Sums of squares for a spin-½ chain with XZX, XX and YY terms

Each site n ∈ ℤ has a spin ½, with Pauli matrices Xₙ, Yₙ, Zₙ, and

H = Σₙ [−XₙZₙ₊₁Xₙ₊₂ + 1.5 XₙXₙ₊₁ − 0.75 YₙYₙ₊₁].

Bound the ground-state energy per site, e, by writing H as a constant plus squares.

Bounds are rounded outwards (lower ones down, upper ones up). Gaps come from the printed numbers.

Term by term, e ≥ −3.25. Anticommuting terms do better: (−X₁Z₂X₃ + 1.5X₂X₃ − 0.75Y₃Y₄)² = 3.8125, so e ≥ −√3.8125 ≥ −1.953.

A square A†A has a nonnegative mean, and a Pauli string's lies in [−1, 1]. Write ≃ for equality once summed over translates.
A = 11 + 11Z₂ + 12iX₁Y₂ − 6Y₁Y₂ + 12X₂X₃ + 6iX₂Y₃ has A†A = 602 − 144Z₁ + 242Z₂ − 144Z₃ + 264X₁X₂ − 132Y₁Y₂ + 264X₂X₃ − 132Y₂Y₃ − 288X₁Z₂X₃ − 72Y₁Z₂Y₃ ≃ 602 − 46Z₁ + 528X₁X₂ − 264Y₁Y₂ − 288X₁Z₂X₃ − 72Y₁Z₂Y₃.
B = 12 − 2Z₃ + 7X₂X₃ − 6iY₂X₃ − 5Y₃Y₄ − 10X₁Z₂X₃ has B†B = 358 + 84Z₂ − 48Z₃ + 120X₁X₂ + 168X₂X₃ − 24Y₂Y₃ − 120Y₃Y₄ − 240X₁Z₂X₃ + 60Y₂Z₃Y₄ ≃ 358 + 36Z₁ + 288X₁X₂ − 144Y₁Y₂ − 240X₁Z₂X₃ + 60Y₁Z₂Y₃.
The summand of H is then ≃ 0.00167 A†A + 0.00214 B†B − 1.77146 − 0.00022 Z₁ + 0.00192 X₁X₂ − 0.00096 Y₁Y₂ − 0.00544 X₁Z₂X₃ − 0.00816 Y₁Z₂Y₃, so e ≥ −1.78816, after subtracting the sizes of the leftover strings.

Matrix-product states of bond dimension χ give e ≤ −1.703 (χ = 2), −1.707 (χ = 4) and −1.710 (χ = 8 to 32). From its unrounded means, the best has ⟨A†A⟩ = 3.8 and ⟨B†B⟩ = 28. With their weights these contribute 0.006 + 0.060 = 0.066 to its excess of about 0.078 over −1.78816, and the leftover strings the rest. The best product state found has −1.6411, which puts the correlation energy at about 0.0689. Gaps to −1.710 below are fractions of that.

A semidefinite program finds the best squares built from all strings, of limited length, in a window of sites, with leftover terms of H bounded by their size:

most factors | most sites spanned | window | strings | e ≥ | gap | time
1 | 1 | 4 | 13 | −3.25 | 22× | 0.02 s
1 | 1 | 12 | 37 | −3.25 | 22× | 0.03 s
2 | 2 | 4 | 40 | −1.779 | 100% | 0.03 s
2 | 2 | 10 | 112 | −1.759 | 71% | 0.1 s
2 | 3 | 6 | 100 | −1.750 | 58% | 0.1 s
3 | 3 | 4 | 112 | −1.779 | 100% | 0.09 s
3 | 3 | 6 | 208 | −1.741 | 45% | 0.6 s
2 | 3 | 10 | 184 | −1.740 | 44% | 0.4 s
3 | 3 | 8 | 304 | −1.728 | 26% | 3 s
3 | 4 | 6 | 397 | −1.741 | 45% | 2 s

So −1.728 ≤ e ≤ −1.710. The lower bound comes from the row (3, 3, 8), by a separate certificate that is not printed. The row (2, 3, 10) falls from −1.740 to −1.744 when the squares may not use XₙXₙ₊₁ anywhere, −1.743 without YₙXₙ₊₁, −1.743 without XₙYₙ₊₁, −1.743 without Xₙ, −1.743 without Yₙ, −1.742 without XₙZₙ₊₁, −1.742 without ZₙXₙ₊₁ and −1.742 without the identity. Other strings, which it uses no more than these, were not tested.

uncertified mean | best row's optimum | trial state
XₙZₙ₊₁Xₙ₊₂ | 0.422 | 0.358
XₙXₙ₊₁ | −0.673 | −0.704
YₙYₙ₊₁ | 0.395 | 0.395
Zₙ | −0.033 | −0.027
YₙZₙ₊₁Yₙ₊₂ | 0.271 | 0.281